15 pairs in 30 levels with a shell gap, with constant pairing

A grain has 30 twofold levels at ε₁, …, ε₃₀ = 0, 1, 2, 3, 4, 5, 6, 7, 8, 9, 10, 11, 12, 13, 14, 16, 17, 18, 19, 20, 21, 22, 23, 24, 25, 26, 27, 28, 29, 30. With b_i† creating a pair in level i and n_i = b_i†b_i = 0 or 1, H = Σ 2ε_i n_i − Σ G_ij b_i†b_j, where G_ij = 0.3 for all i and j. Bound the lowest energy E of 30 electrons that are all paired (1.6×10⁸ states).

Bounds are rounded outwards (lower ones down, upper ones up). Gaps come from the printed numbers.

The best single filling of 15 levels gives E ≤ 210 − 4.5 = 205.5. Second-order perturbation theory lowers that by 0.3²/4 + 0.3²/6 + 0.3²/6 + 0.3²/8 + … (225 terms) ≈ 0.795, to 204.705, which the bounds below show to be over E. ⟨H⟩ is linear in the positive matrix P_ij = ⟨b_i†b_j⟩ of trace 15, and a single pair's energies are ≥ −0.64, 1.54, 3.59, 5.62, …, so E ≥ 15·(−0.64) = −9.60. Yang's cap of 15·16/30 = 8 on P's eigenvalues gives E ≥ 8·(−0.64) + 7·1.54 ≥ 5.66.

Projected BCS gives E ≤ 204.208, a gain of 1.292 on the single filling, and gaps are shares of that. Minimizing ⟨H⟩ under more and more conditions that every state obeys (⪰ 0 marks a Gram matrix) gives lower bounds:
(1) P ⪰ 0, ⟨n_i⟩ ≤ 1 and Σ⟨n_i⟩ = 15 (465 moments, 0.3 s): E ≥ 125.187, gap 6116%. This optimum has |P(1,2)| = 1.00, above √((1 − ⟨n₁⟩)(1 − ⟨n₂⟩)) = √((1 − 1.00)(1 − 1.00)), which (2) forbids.
(2) Holes, ⟨b_i b_j†⟩ ⪰ 0 (465 moments, 0.3 s): E ≥ 204.041, gap 13%.
(3) Positive density matrices for all 435 sets of two levels (900 moments, 2 s): E ≥ 204.041, no gain to these digits.
(4) ⟨n_i n_j⟩ ⪰ 0 and Σ_j ⟨n_i n_j⟩ = 15⟨n_i⟩ (900 moments, 2 s): E ≥ 204.062, gap 11%.
(5) The 60 matrices ⟨m b_i†b_j + (1 − m) b_j b_i†⟩ ⪰ 0, with m = n_k or 1 − n_k and i, j ≠ k (900 moments, 5 s): E ≥ 204.062, no gain to these digits.
At (5), dropping (2) gives 204.029, (3) gives 204.041 and (4) gives 204.041.

Some of the moments at some of these optima (uncertified), beside the trial states':
optimum | (1) | (2) | (4) | projected BCS
⟨n₁⟩ | 1.00 | 1.00 | 1.00 | 1.00
⟨n₁₂⟩ | 1.00 | 0.98 | 0.99 | 0.99
⟨n₁₃⟩ | 1.00 | 0.97 | 0.98 | 0.98
⟨n₁₄⟩ | 0.69 | 0.96 | 0.97 | 0.98
⟨n₁₅⟩ | 0.40 | 0.93 | 0.93 | 0.96
⟨n₁₆⟩ | 0.19 | 0.07 | 0.07 | 0.04
⟨n₁₇⟩ | 0.14 | 0.04 | 0.03 | 0.02
⟨n₁₈⟩ | 0.11 | 0.03 | 0.02 | 0.02
⟨n₁₉⟩ | 0.08 | 0.02 | 0.01 | 0.01
⟨n₃₀⟩ | 0.02 | 0.002 | 0.002 | 0.002
P(15,1) | 0.63 | 0.01 | 0.01 | 0.01
P(15,14) | 0.53 | 0.06 | 0.05 | 0.03
P(15,16) | 0.27 | 0.19 | 0.19 | 0.10
P(15,17) | 0.24 | 0.13 | 0.12 | 0.08
P(15,30) | 0.08 | 0.02 | 0.02 | 0.02
P's top eigenvalue | 15.00 | 1.35 | 1.30 | 1.23

In all, E is 204.062 to 204.208, with the lower bound from step (4), whose own certificate isn't printed. Other sectors are bounded by separate runs of step (5) and of the trial states. A single electron added to level 16 blocks it and brings ε = 16, for an energy of 220.401 to 220.470, while 15 pairs have 204.062 to 204.208 and 16 have 235.554 to 235.792. The first minus the mean of the other two, an odd–even difference, is 0.401 to 0.662, so an unpaired electron in this level costs energy.